A pseudospin-5/2 Bose gas with collision energies 4, 0, 5: bounds for all particle numbers

N bosons share the 6 states of a pseudospin f = 5/2, such as the lowest Landau level of a sphere with 5 vortices. With n_F the number of pairs of total spin F = 1, 3, 5,
H = 4 n₁ + 5 n₅.
Bound the ground-state energy E_N for every N, and the energy per pair e = lim 2E_N/N².

After allowing for any numerical error, bounds are rounded outwards (lower ones down, upper ones up). Gaps and percentages come from the printed numbers.

The energy per pair is linear in the fractions x_F of pairs with each F, and any condensate bounds it from above. In one Zeeman state the x_F are squared Clebsch–Gordan coefficients, and the energies are about 5 for |5/2⟩, 2.778 for |3/2⟩ and 3.410 for |1/2⟩. The lowest has x = (0, 4/9, 5/9). Among all superpositions of two Zeeman states, the following have the two lowest interior minima. The state √p |5/2⟩ + √(1 − p) |−3/2⟩ has 5 p² + (25/9) (1 − p)² + (58/21) p(1 − p), which is 1321/553 ≤ 2.389 at p = 22/79. The state √p |3/2⟩ + √(1 − p) |−3/2⟩ has (25/9) p² + (25/9) (1 − p)² + (1273/315) p(1 − p), which is 3023/1260 ≤ 2.400 at p = 1/2. A search over all 6 amplitudes finds nothing below the best of these, so e ≤ 2.389, with x ≈ (0.115, 0.499, 0.386).

For k = 1, …, 5, the rank-k multipole's square, N + 2 Σ R_k(F) n_F with the 6j symbol R_k(F) = 6{5/2 5/2 F; 5/2 5/2 k}, isn't negative. So G_k = Σ R_k(F) x_F ≥ −1/(N − 1), which tends to 0. Minimizing over the x_F under such conditions bounds e from below. Start from e ≥ 0 at x₃ = 1, and each time impose the violated one that gains most.
1. G₂ = (46 x₁ − 29 x₃ + 25 x₅)/70 is −29/70 there. Imposing G₂ ≥ 0 gives e ≥ 1.546, at x₁ = 29/75 and x₃ = 46/75. In its place, G₁ (which was −0.31) would give 1.527.
2. G₁ = (−31 x₁ − 11 x₃ + 25 x₅)/35 is −0.535 there. Imposing G₁ ≥ 0 gives e ≥ 2.334, at x₁ = 5/42, x₃ = 55/108 and x₅ = 281/756.
All 5 now hold. As Σ x_F = 1,
4 x₁ + 5 x₅ = 1765/756 + (122/27) G₂ + (53/36) G₁,
so for every N, (1765/756) N(N − 1) − (647/108) N ≤ 2E_N ≤ (1321/553) N(N − 1).

Unrounded, the best condensate has G₁ ≈ 0.017, G₂ ≈ 0.0064, G₃ ≈ 0.20, G₄ ≈ 0.22, G₅ ≈ 0.14. With its energy rounded up to 2.389, the excess of 0.055 over 2.334 comes from the certificate's terms (multiplier times value in the unrounded state), led by (122/27)·0.00643 for G₂ (53%) and (53/36)·0.0170 for G₁ (46%). The other 1% is rounding.

Any q of the bosons have at least the q-particle ground energy, so that energy per pair also bounds e. It can be taken for the plain H, or after subtracting the best multiples of the G_k.
q | levels | e ≥, plain | e ≥, with G_k | gap | time
2 | 3 | 0.000 | 2.334 | 6.9% | <1 ms
3 | 6 | 0.799 | 2.334 | 6.9% | 80 ms
4 | 12 | 1.409 | 2.334 | 6.9% | 30 ms
6 | 32 | 1.709 | 2.334 | 6.9% | 30 ms
8 | 73 | 1.854 | 2.334 | 6.9% | 50 ms
12 | 252 | 2.075 | 2.334 | 6.9% | 90 ms
Gaps are shares of 67/21 − 2.389, the gain over the mean pair energy. So 2.334 ≤ e ≤ 2.389. With the energy capped at that upper bound, the linear program proves that the optimal condensate has 0.100 ≤ x₁ ≤ 0.128 and a spin per boson, √(8.75 G₁), of at most 0.57.

At finite N, the bounds on E_N are:
N | ≥ (same certificate) | ≥ (linear program at this N) | ≤ (diagonalization) | ≤ (condensate)
9 | 57.0 | 57.0 | 70.4 | 86.0
12 | 118.1 | 118.1 | 137.0 | 157.7
16 | 232.2 | 232.2 | 258.6 | 286.7
24 | 572.4 | 572.4 | 618.4 | 659.4
40 | 1701.2 | 1701.2 | 1795.0 | 1863.3